Thermal correlation of the spin-½ transverse-field Ising antiferromagnet on the pyrochlore lattice at T = 8

The infinite pyrochlore lattice has sites A, B, C and D in each cell (x,y,z). The bonds are A–B, A–B(−1,0,0), A–C, A–C(0,−1,0), A–D, A–D(0,0,−1), B–C, B–C(1,−1,0), B–D, B–D(1,0,−1), C–D, C–D(0,1,−1) and their translates, where a bare letter means cell 0. Each site has Pauli matrices X, Y, Z, and H is the sum of XᵢXⱼ over bonds and −4 Zᵢ over sites. Bound ⟨X₁X₂⟩, where spin 1 is on A and spin 2 is on B, in any equilibrium state at temperature T = 8 that has all of H's symmetries.

Bounds are rounded outwards (lower ones down, upper ones up), and the gaps between them come from the printed numbers.

In equilibrium no local operator a can lower the free energy, which gives the energy–entropy balance ⟨a†[H,a]⟩/T ≥ ⟨a†a⟩ ln(⟨a†a⟩/⟨aa†⟩). The right side is convex, and so at least its tangent (1 + t)⟨a†a⟩ − c⟨aa†⟩ whenever c ≥ eᵗ.

Number the nearby sites 3 = B(−1,0,0), 4 = C, 5 = C(0,−1,0), 6 = D, 7 = D(0,0,−1), 8 = A(1,0,0), 9 = C(1,−1,0), 10 = D(1,0,−1). Then [H, X₁] = −8iY₁ and [H, Z₁] = −2iY₁X₂ − 2iY₁X₃ − 2iY₁X₄ − 2iY₁X₅ − 2iY₁X₆ − 2iY₁X₇, and so on. Symmetry, with complex conjugation, reduces the averages needed below to m₁ = ⟨X₁X₂⟩. Each inequality is scaled to whole numbers.

For a lower bound:
The positive operator (1 + X₂X₄)(1 + X₁X₄) gives 1 + 3m₁ ≥ 0.
So m₁ ≥ −1/3.

For an upper bound:
a = Z₂ has ⟨a†a⟩ = 1, ⟨aa†⟩ = 1 and ⟨a†[H,a]⟩ = −12m₁, and with t = 0, c = 1 gives −m₁ ≥ 0.
So m₁ ≤ 0.

Imposing this for every a on k connected sites, at 12 equally spaced t up to ±1.375, with stationarity and positive density matrices on k + 1 sites, is a semidefinite program. Gaps are relative to the size of the last interval's midpoint, −0.108.
k | shapes of k sites | unknown averages | m₁ ≥ | m₁ ≤ | gap | time
1 | 1 | 4 | −0.975 | 0.004 | 906% | 0.09 s
2 | 1 | 23 | −0.331 | −0.045 | 265% | 0.2 s
3 | 3 | 190 | −0.156 | −0.059 | 90% | 4 s

At k = 3, the range is [−0.334, 0.797] without the balance inequalities, [−0.233, −0.058] with only the negative t, [−0.158, −0.049] with only the positive t, and [−0.164, −0.055] with four t up to ±1.125. Leaving out stationarity gives [−0.174, −0.044]. At other temperatures, with the t spaced to suit, it is [−0.035, −0.024] at T = 32, [−0.076, −0.040] at T = 16, [−0.197, −0.068] at T = 4 and [−0.148, −0.066] at T = 2.